The one-dimensional soft-Coulomb model of H–He–H

Four electrons on a continuous line repel by w(r) = 1/√(r² + 0.5625), in atomic units. Fixed nuclei of charges 1, 2 and 1 at x = −4, 0 and 4 attract each with v(x) = −1/√((x + 4)² + 0.5625) − 2/√(x² + 0.5625) − 1/√((x − 4)² + 0.5625). E is the lowest singlet, and E′ the lowest triplet. Nuclear repulsion is not included.

Bounds, including those on v and orbital energies, are rounded outwards (lower ones down, upper ones up). Gaps come from the printed numbers.

Cutting the line at ±11 with Neumann conditions can only lower E, and v ≥ −0.391 outside. With one, two, three or four electrons out there, their repulsion dropped and the rest bounded as below, the energy is at least −4.889 − 0.391 = −5.280, −3.911 − 2 × 0.391 = −4.693, −2.410 − 3 × 0.391 = −3.583 or −4 × 0.391 = −1.564. So a lower bound for |x| < 11 holds on the whole line, up to −5.280.

At the nuclei, v(0) = −1/√16.5625 − 8/3 − 1/√16.5625 = −3.158 and v(4) = −1/√64.5625 − 2/√16.5625 − 4/3 = −1.949. Inside the cuts, orbitals 1 to 6 have energies of at least −2.410, −1.597, −1.512, −1.307, −0.955, −0.714. Dropping w gives E ≥ −2 × 2.410 − 2 × 1.597 = −8.014.

A preliminary trial state gives E ≤ −5.64. Bazley's inequality w ≥ P[P(w + c)⁻¹P]⁻¹P − c holds for any projection P and shift c > 0. If P keeps the orbital products with energy under the cutoff −5.64 + 6c, all others stay at or above −5.64, and a finite matrix gives the bound. Projected singly, the pairs in the orbitals (1,1,2,2), even or odd under exchange, would trade means for harmonic means:
pair | number | ⟨w⟩ | 1/⟨1/(w + 0.1)⟩ − 0.1
(1,1) even | 1 | 0.965 | 0.870
(1,2) odd | 3 | 0.464 − 0.055 ≈ 0.409 | 0.348
(1,2) even | 1 | 0.464 + 0.055 ≈ 0.519 | 0.393
(2,2) even | 1 | 0.480 | 0.314
First order is about −8.014 + 0.965 + 3 × 0.409 + 0.519 + 0.480 ≈ −4.823. The cutoff −5.04 keeps 231 singlets and gives −5.682. The best trial state's main configurations in the first eight orbitals have these uncertified weights.
orbitals | energy | in that matrix's lowest state | in the best trial state
(1,1,3,3) | −2 × 2.410 − 2 × 1.512 = −7.844 | 0.4000 | 0.3967
(1,1,2,4) | −2 × 2.410 − 1.597 − 1.307 = −7.724 | 0.2280 | 0.2257
(1,1,2,2) | −2 × 2.410 − 2 × 1.597 = −8.014 | 0.2170 | 0.2155
(1,1,3,5) | −2 × 2.410 − 1.512 − 0.955 = −7.287 | 0.0657 | 0.0654
(1,1,4,4) | −2 × 2.410 − 2 × 1.307 = −7.434 | 0.0559 | 0.0556
(1,1,2,6) | −2 × 2.410 − 1.597 − 0.714 = −7.131 | 0.0106 | 0.0104
(1,1,4,6) | −2 × 2.410 − 1.307 − 0.714 = −6.841 | 0.0045 | 0.0044
all others | – | 0.0183 | 0.0263

Rayleigh–Ritz with walls at ±11 gives upper bounds, and gaps are relative to w's effect, 2.36.
c | cutoff | Neumann states | lower | upper | gap | time
0.1 | −5.04 | 231 | −5.682 | −5.653 | 1.2% | 0.36 s
0.3 | −3.84 | 764 | −5.669 | −5.658 | 0.47% | 1.0 s
So −5.669 ≤ E ≤ −5.658. Removing electrons in turn (the least spin is lowest, by Lieb–Mattis) leaves [H–He–H]⁺ in [−4.8867, −4.8833], costing 0.7713 to 0.7857, then [H–He–H]²⁺ in [−3.91020, −3.91018], costing 0.97310 to 0.97652, then [H–He–H]³⁺ in [−2.40906, −2.40905], costing 1.50112 to 1.50115.

The same method encloses the other state.
state | bound without w (inside the cuts) | main orbitals and weight | lower | upper | minus E
lowest triplet | −7.929 | (1,1,2,3), 59% | −5.669 | −5.657 | [−0.011, 0.012]

Moving the three nuclei gives:
spacings | nuclear repulsion | that plus E | E′ − E (≥ 0 by Lieb–Mattis)
3, 3 | 4w(3) + w(6) = 1.4589 | [−4.548, −4.531] | [0, 0.026]
3.5, 3.5 | 4w(3.5) + w(7) = 1.2595 | [−4.557, −4.540] | [0, 0.019]
4, 4 | 4w(4) + w(8) = 1.1073 | [−4.562, −4.550] | [0, 0.012]
4.5, 4.5 | 4w(4.5) + w(9) = 0.9875 | [−4.573, −4.555] | [0, 0.018]
5.5, 5.5 | 4w(5.5) + w(11) = 0.8113 | [−4.579, −4.560] | [0, 0.020]